Building Bazley's bound for ¹Σg⁺, ³Σu⁺ and ¹Σu⁺ in He₂H₂⁴⁺ (line with spacings R, 3R/2 and R, R = 1.5 bohr)

Two electrons move in the continuum around fixed nuclei: He(1), H(1), H(2) and He(2) lie on a line in that order, with spacings R, 3R/2 and R, where R = 1.5. In atomic units Ĥ = h₁ + h₂ + 1/r₁₂, with h = −∇²/2 − 2/r_He(1) − 1/r_H(1) − 1/r_H(2) − 2/r_He(2). Energies omit the nuclear repulsion, 2·2/1.5 + 1/2.25 + 2·2/3.75 + 4/5.25 ≈ 4.940. The point group is D∞h, of whose rotations about the z axis only multiples of 45° are used to sort the states. In each of the sectors ¹Σg⁺ (totally symmetric), ³Σu⁺ (transforming like z) and ¹Σu⁺, the levels are E₀ ≤ E₁ ≤ …, with each multiplet counted once. Which configurations carry the lower bound on E₀?

Bounds are rounded outwards (lower ones down, upper ones up), and M's diagonal is rounded up with a margin. Gaps and percentages come from the printed numbers.

The states of h below −0.91 are counted by the eigenvalues above 1 of its Birman–Schwinger kernel. Expanding that in 2024 Sturmians, with a bound on the rest, shows that eigenvalue number 24 is at most 0.985, so there are only 23: 5×σg + 4×σu + 3×πu + 2×πg + δg + δu. Gaussian orbitals |i⟩ approximate those, and 3×σg + πg + 2×σu + 2×πu more, marked °, allow for correlation. Bounds on their residuals prove h ≥ Σ eᵢ|i⟩⟨i| − 0.91(1 − P), where P projects on all 34. These are the main ones used below, with their radius about the centre of charge, their mean inverse distance from each kind of centre (which shows where they sit) and their e:

orbital | √⟨r²⟩ | ⟨1/r_He(1)⟩ | ⟨1/r_H(1)⟩ | e
1σg | 2.54 | 1.03 | 0.55 | −3.382
1σu | 2.58 | 1.06 | 0.54 | −3.370
2σg | 1.75 | 0.53 | 0.81 | −2.475
2σu | 2.06 | 0.58 | 0.85 | −2.085
3σg | 3.4 | 0.35 | 0.40 | −1.464
3σu | 3.8 | 0.39 | 0.32 | −1.362
6σg° | 3.1 | 0.53 | 0.66 | −0.837
5σu° | 3.8 | 0.80 | 0.37 | −0.665
8σg° | 3.5 | 0.80 | 0.58 | −0.434

Without repulsion a configuration has its bare energy, the sum of its e. A state with an electron outside P is only known to lie above −3.382 − 0.91 = −4.292, a ceiling on every bound from these orbitals. Bazley's projection restores part of the repulsion: by Cauchy–Schwarz, 1/r₁₂ is at least the operator that is (Q r₁₂ Q)⁻¹ on a set Q of configurations and 0 elsewhere, so that replacement lowers every level. A bound is set either by an eigenvalue of the matrix inside Q or by something left outside. Q starts from the lowest configuration. Each later step adds the lowest one outside if that holds the bound down, and otherwise the one that gains most at that step. The first few give a certificate: with their bare energies D on a diagonal and a rounded matrix M ≥ Q r₁₂ Q, completing squares in D + M⁻¹ − x leaves as many negative ones as there are eigenvalues below x. That is done with the exact M⁻¹ and shown rounded, without terms under 0.0005, and rounding M and x can leave it a little below the table's row for the same configurations. The conclusions use each table's last row, and not these short certificates.

¹Σg⁺ has 8·9/2 (σg⊗σg) + 6·7/2 (σu⊗σu) + 5·6/2 (πu⊗πu) + 3·4/2 (πg⊗πg) + 1·2/2 (δg⊗δg) + 1·2/2 (δu⊗δu) = 80 configurations. From above, 256 correlated Gaussians give −6.5398, which leaves 0.2242 to recover from bare (1σg)².

added to Q | its bare energy | bound set by | E₀ ≥ | recovered
(1σg)² | −3.382 − 3.382 = −6.764 | (1σu)² | −6.740 | 10.7%
(1σu)² | −3.370 − 3.370 = −6.740 | Q's matrix | −6.548 | 96.3%
1σg 2σg | −3.382 − 2.475 = −5.857 | Q's matrix | −6.545 | 97.7%
1σu 2σu | −3.370 − 2.085 = −5.455 | Q's matrix | −6.544 | 98.1%
1σg 3σg | −3.382 − 1.464 = −4.846 | Q's matrix | −6.543 | 98.6%
1σu 5σu° | −3.370 − 0.665 = −4.035 | Q's matrix | −6.543 | 98.6%
1σu 3σu | −3.370 − 1.362 = −4.732 | Q's matrix | −6.543 | 98.6%
all 80 |  | Q's matrix | −6.543 | 98.6%

For the first three, with x = −6.546:

rows of M | rows of M⁻¹, to four decimals | diagonal of D + M⁻¹ − x
3.02  −1.86  0.22 | 0.5326  0.3307  0.0299 | 0.3146
−1.86  3.05  −0.60 | 0.3307  0.5481  0.0941 | 0.3541
0.22  −0.60  2.72 | 0.0299  0.0941  0.3860 | 1.0750

The quadratic form is about 1.075(v₃ + 0.028v₁ + 0.088v₂)² + 0.346(v₂ + 0.949v₁)² + 0.0025v₁². Outside Q nothing is below 1σu 2σu at −5.455, so E₀ ≥ −6.546, against the table's −6.545. Ignoring everything outside Q, (1σg)² alone, with its own ⟨r₁₂⟩, would give the false −6.764 + 1/3.008 ≈ −6.432. Using only M's diagonal would give −6.433, which is 0.1068 above the upper bound.

³Σu⁺ has 8·6 (σg⊗σu) + 5·3 (πu⊗πg) + 1·1 (δg⊗δu) = 64 configurations. From above, 256 correlated Gaussians give −6.5396, which leaves 0.2124 to recover from bare 1σg 1σu.

added to Q | its bare energy | bound set by | E₀ ≥ | recovered
1σg 1σu | −3.382 − 3.370 = −6.752 | Q's matrix | −6.548 | 96.0%
1σu 2σg | −3.370 − 2.475 = −5.845 | Q's matrix | −6.545 | 97.5%
1σg 2σu | −3.382 − 2.085 = −5.467 | Q's matrix | −6.543 | 98.4%
1σu 3σg | −3.370 − 1.464 = −4.834 | Q's matrix | −6.543 | 98.4%
1σg 5σu° | −3.382 − 0.665 = −4.047 | Q's matrix | −6.543 | 98.4%
1σg 3σu | −3.382 − 1.362 = −4.744 | Q's matrix | −6.543 | 98.4%
2σg 2σu | −2.475 − 2.085 = −4.560 | Q's matrix | −6.543 | 98.4%
all 64 |  | Q's matrix | −6.542 | 98.9%

For the first three, with x = −6.544:

rows of M | rows of M⁻¹, to four decimals | diagonal of D + M⁻¹ − x
4.89  −0.57  0.45 | 0.2104  0.0337  −0.0211 | 0.0024
−0.57  2.97  −0.94 | 0.0337  0.3794  0.1146 | 1.0784
0.45  −0.94  2.98 | −0.0211  0.1146  0.3749 | 1.4519

The quadratic form is about 1.452(v₃ − 0.015v₁ + 0.079v₂)² + 1.069(v₂ + 0.033v₁)² + 0.0009v₁². Outside Q nothing is below 1σu 3σg at −4.834, so E₀ ≥ −6.544, against the table's −6.543.

¹Σu⁺ has 8·6 (σg⊗σu) + 5·3 (πu⊗πg) + 1·1 (δg⊗δu) = 64 configurations. From above, 256 correlated Gaussians give −5.7473, which leaves 1.0047 to recover from bare 1σg 1σu.

added to Q | its bare energy | bound set by | E₀ ≥ | recovered
1σg 1σu | −3.382 − 3.370 = −6.752 | Q's matrix | −5.889 | 85.9%
2σg 2σu | −2.475 − 2.085 = −4.560 | Q's matrix | −5.879 | 86.9%
1σg 3σu | −3.382 − 1.362 = −4.744 | Q's matrix | −5.873 | 87.5%
1σu 3σg | −3.370 − 1.464 = −4.834 | Q's matrix | −5.865 | 88.3%
1σg 5σu° | −3.382 − 0.665 = −4.047 | Q's matrix | −5.858 | 89.0%
1σu 6σg° | −3.370 − 0.837 = −4.207 | Q's matrix | −5.850 | 89.8%
1σu 8σg° | −3.370 − 0.434 = −3.804 | 1σu 2σg | −5.845 | 90.3%
all 64 |  | Q's matrix | −5.805 | 94.3%

For the first three, with x = −5.875:

rows of M | rows of M⁻¹, to four decimals | diagonal of D + M⁻¹ − x
1.160  −0.182  −0.206 | 0.8838  0.0897  0.0434 | 0.0068
−0.182  1.781  0.025 | 0.0897  0.5706  0.0010 | 1.8856
−0.206  0.025  4.146 | 0.0434  0.0010  0.2433 | 1.3743

The quadratic form is about 1.886(v₂ + 0.048v₁ + 0.001v₃)² + 1.374(v₃ + 0.032v₁)² + 0.0012v₁². Outside Q nothing is below 1σu 2σg at −5.845, so E₀ ≥ −5.875, against the table's −5.873.

Taking out of the full Q every configuration with an orbital of one symmetry lowers the bounds by:

orbitals | ¹Σg⁺ | ³Σu⁺ | ¹Σu⁺
σg | 0.221 (to bare (1σg)²) | 0.210 (to bare 1σg 1σu) | 0.947 (to bare 1σg 1σu)
σu | 0.197 (to bare (1σu)²) | 0.210 (to bare 1σg 1σu) | 0.947 (to bare 1σg 1σu)
πu | under 0.001 | under 0.001 | 0.017
πg | under 0.001 | under 0.001 | 0.017
δg | under 0.001 | under 0.001 | under 0.001
δu | under 0.001 | under 0.001 | under 0.001

The full bounds took 25 s. In the vector that attains each (uncertified), the slack comes from the projected repulsion and from replacing h by e. Those two parts reach from the unrounded bound up to that vector's own true energy, and so need not add up to the gap to the Gaussians' upper bound. That gap is also given relative to the ionization energy (the ion's ground energy, from a separate trial function, less this level's upper bound: −3.381 + 6.539 = 3.158 for ¹Σg⁺, −3.381 + 6.539 = 3.158 for ³Σu⁺, −3.381 + 5.747 = 2.366 for ¹Σu⁺).

sector | leading weights | true − projected repulsion | ⟨h₁ + h₂⟩ − bare | gap
¹Σg⁺ | (1σg)² 0.517, (1σu)² 0.480, 1σg 2σg 0.0012 | 0.2089 − 0.2088 = 0.0001 | 0.0022 | 0.0032 (0.10%)
³Σu⁺ | 1σg 1σu 0.998, 1σu 2σg 0.0012, 1σg 2σu 0.00025 | 0.2087 − 0.2086 = 0.0001 | 0.0022 | 0.0024 (0.076%)
¹Σu⁺ | 1σg 1σu 0.894, 1σu 2σg 0.088, 1σg 3σu 0.0042 | 0.8959 − 0.8279 = 0.0680 | 0.0053 | 0.0577 (2.4%)